A Delsarte–Yudin test of the harmonic frame {0, 1, 3, 7, 16, 21} modulo 24 as a ground state of exp(−2r²) on ℂP⁵

N = 24 pure states of a system with 6 levels act as classical particles. Unit vectors x and y have the distance r = √(1 − |⟨x,y⟩|²). The energy E sums exp(−2r²) over all 276 pairs, and E₀ is its minimum. The candidate is the states with amplitudes ω^(ja)/√6, where ω = exp(2πi/24), a runs over 0, 1, 3, 7, 16, 21, and j = 0, …, 23.

Bounds are rounded outwards (lower ones down, upper ones up). Unlike other decimals, differences from a bound (also as percentages) use its printed value.

Among the a, the differences 1, 2, …, 12 modulo 24 occur 1, 1, 2, 2, 1, 2, 1, 1, 2, 1, 1, 0 times. So |Σ ω^(ja)|² = 7, 1, 4, 1, 7, 4, 7, 9, 4, 1, 7, 4 for j = 1, …, 12, and dividing by 36 gives the squared overlaps.

With t = |⟨x,y⟩|², a pair has f(t) = exp(2t − 2). The zonal polynomials of ℂP⁵ are P₁ = (6t − 1)/5, P₂ = (28t² − 14t + 1)/15, P₃ = (120t³ − 108t² + 24t − 1)/35, … Decimals are calculated from unrounded values, and then rounded.
t | partners n | f | P₁ | P₂ | P₃
1/36 | 6 | 0.143067 | −1/6 | 41/972 | −23/1944
1/9 | 7 | 0.169013 | −1/15 | −17/1215 | 121/8505
7/36 | 8 | 0.199666 | 1/30 | −43/972 | 181/13608
1/4 | 2 | 0.22313 | 1/10 | −1/20 | 1/280
So E/N = ½ Σ n f = 2.04254. The candidate's structure factors S_k = 1 + Σ n P_k are S₁ = 0, S₂ = 284/405, S₃ = 3238/2835, so it's a 1-design. Any configuration's S_k are sums of squares, and for h = Σ c_k P_k,
2E/N = 24c₀ − h(1) + Σ n (f − h) + Σ_(k≥1) c_k S_k.
A bound needs h ≤ f and c₁, c₂, … ≥ 0.

Interpolating f at its own 1/36, 1/36, 1/9, 1/9, 7/36, 7/36, 1/4, 1/4 gives Newton coefficients 0.143067, 0.286133, 0.302715, 0.207477, 0.109124, 0.0451299, 0.0156563, 0.00460832, and h = 0.197449 + 0.388785 P₁ + 0.274931 P₂ + 0.106134 P₃ + 0.0267992 P₄ + 0.0048408 P₅ + 0.000628765 P₆ + (4.77861×10⁻⁵) P₇. It proves E₀/N ≥ 1.8695, and misses the candidate by (c₂S₂ + c₃S₃ + c₄S₄ + c₅S₅ + c₆S₆ + c₇S₇)/2 ≈ 0.173.

With S₁ = 0 the 23 partners have the mean t = 3/23, so Jensen's inequality suggests a tangent there. At t = 3/23, f = 0.175673 and f′ = 0.351346, so the tangent is h = 0.188403 + 0.292788 P₁. The slack f − h = (t − 3/23)² f⁽²⁾(ξ)/2 is nonnegative, like every derivative of f. Hence E₀/N ≥ (24c₀ − h(1))/2 ≈ (24 × 0.188403 − 0.48119)/2, and
2.0202 ≤ E₀/N ≤ 2.0426.

These bounds differ by 0.0224, which is 9.8% of the 0.228 saved over random positions. Of the slack, 46.6% comes from t = 1/36, 2.0% from t = 1/9, 27.0% from t = 7/36 and 24.4% from t = 1/4. The candidate is not a ground state: numerical descent reaches a verified E/N ≤ 2.0209, which is below the candidate's E/N by 0.0216, or 96% of the gap. So 2.0202 ≤ E₀/N ≤ 2.0209.